Certifying the spin gap of a 12-site piece of the square lattice in the Hubbard model

The sites, with one orbital each, lie on a square grid:

 1   2   3
 4   5   6
 7   8   9  10
        11  12

The 16 nearest-neighbour bonds are 1–2–3, 4–5–6, 7–8–9–10, 11–12, 1–4, 2–5, 3–6, 4–7, 5–8, 6–9, 9–11 and 10–12. The Hamiltonian is H = −t Σ hᵢⱼ + U Σ nᵢ↑nᵢ↓, where hᵢⱼ = Σσ (c†ᵢσ cⱼσ + h.c.) hops along a bond. Here t = 1 and U = 4, so energies are in units of t.

For eight electrons in this finite lattice model, E(S) is the lowest energy with total spin S. Which spin lies lowest, and by how much?

Bounds are rounded outwards (lower ones down, upper ones up). Gaps and percentages come from the rounded numbers.

The one-electron levels are ±2.912, ±2.078, ±1.414, ±1.096 and 0 (four times), so eight free electrons close a shell below a gap of 1.096. The table has the first four of the five possible spins.

S | multiplets | free electrons | E(S) ≤ (Lanczos vector)
0 | 70,785 | −15.00 | −11.414
1 | 113,256 | −13.90 | −10.778
2 | 51,480 | −12.49 | −10.049
3 | 9,009 | −10.41 | −8.987

The trial states suggest Δ = E(1) − E(0) ≈ 0.636, but a positive lower bound on Δ needs a lower bound on E(1) above −11.414. We minimize ⟨H⟩ over moments for which ⟨A†B⟩ is a positive semidefinite matrix, and verify the dual solution in interval arithmetic. The sector enters as ⟨A†Z⟩ = 0 for Z = Σnᵢ − 8 and the total Sᶻ − S and S⁺, which annihilate a multiplet's top state. Moments are averaged over the four permutations of the sites that preserve H. Rung 0 draws A and B from 1, cᵢσ, nᵢ, nᵢ↑nᵢ↓, cᵢ↑cᵢ↓ and the spins Sᵢ, and each later rung adds a family, all together with adjoints, spin-rotated images and i ↔ j.

rung | added | moments | seconds | E(0) ≥ | E(1) ≥ | Δ ≥ | Δ ≤
0 | – | 257 and 467 | 0.2 | −15.002 | −13.905 | −2.491 | 4.224
1 | nᵢ↓cᵢ↑ on the 12 sites | 358 and 669 | 0.3 | −12.343 | −12.063 | −0.649 | 1.565
2 | Sᶻᵢcⱼ↑ + S⁻ᵢcⱼ↓ on the 16 bonds | 819 and 1630 | 2.6 | −11.870 | −11.474 | −0.060 | 1.092
3 | Sᶻᵢcₖ↑ + S⁻ᵢcₖ↓ on the 20 pairs i, k two bonds apart | 1805 and 3817 | 18 | −11.665 | −11.278 | 0.136 | 0.887

Rung 3 is the first to prove Δ > 0, and the last bracket is 118% as wide as the expected gap. For the other spins, rung 1 without the condition on S⁺ gives E(S) ≥ −11.253 for all S ≥ 2. So the ground state is a singlet, and these bounds put every other spin at least 0.136 higher. The differences of each rung's two lower bounds, 0.280, 0.396 and 0.387 from rung 1 on, are only estimates. At rung 2, a rotation-invariant mixture with only ⟨S²⟩ ≥ 2 has 819 moments and gives E(1) ≥ −11.869, a loss of 0.395. Keeping Sᶻ = 1 but dropping the condition on S⁺ gives −11.474, with no loss at these digits.

Some uncertified moments at rung 3, beside the symmetry-averaged trial states', are:

moment | S = 0, optimum | S = 0, trial | S = 1, optimum | S = 1, trial
⟨Sᶻ₁⟩ | 0.000 | 0.000 | 0.130 | 0.153
⟨Sᶻ₂⟩ | 0.000 | 0.000 | 0.054 | 0.011
⟨Sᶻ₃⟩ | 0.000 | 0.000 | 0.088 | −0.008
⟨Sᶻ₅⟩ | 0.000 | 0.000 | 0.033 | 0.005
⟨Sᶻ₆⟩ | 0.000 | 0.000 | 0.075 | 0.052
⟨Sᶻ₉⟩ | 0.000 | 0.000 | 0.037 | −0.053
⟨Sᶻ₁₀⟩ | 0.000 | 0.000 | 0.132 | 0.319
⟨Sᶻ₁₂⟩ | 0.000 | 0.000 | 0.102 | 0.148
⟨h₁₂⟩ | 0.949 | 0.962 | 0.859 | 0.840
⟨h₂₃⟩ | 0.923 | 0.925 | 0.874 | 0.944
⟨h₂₅⟩ | 0.662 | 0.653 | 0.670 | 0.695
⟨h₃₆⟩ | 0.952 | 0.959 | 0.887 | 0.950
⟨h₅₆⟩ | 0.746 | 0.745 | 0.713 | 0.684
⟨h₆₉⟩ | 0.778 | 0.796 | 0.727 | 0.753
⟨h₉,₁₀⟩ | 0.743 | 0.719 | 0.738 | 0.687
⟨h₁₀,₁₂⟩ | 1.009 | 1.032 | 0.904 | 0.765
electrons per orbital at −2.078 | 1.858 | 1.864 | 1.790 | 1.806
electrons per orbital at −1.414 | 1.778 | 1.813 | 1.636 | 1.822
electrons per orbital at −1.096 | 1.730 | 1.802 | 1.346 | 1.016
electrons per orbital at 0.000 | 0.145 | 0.101 | 0.308 | 0.316

For other values of U the first rungs give these lower bounds on Δ.

U | E(0) ≤ | E(1) ≤ | difference | rung 1 | rung 2
−8 | −36.148 | −31.327 | 4.821 | 2.452 | 2.712
−2 | −18.362 | −17.044 | 1.318 | 0.460 | 0.556
1 | −13.777 | −12.829 | 0.948 | 0.631 | 0.768
2 | −12.799 | −11.975 | 0.824 | 0.121 | 0.432
8 | −9.982 | −9.554 | 0.428 | −1.401 | −0.566
16 | −8.956 | −8.696 | 0.260 | −1.873 | −0.916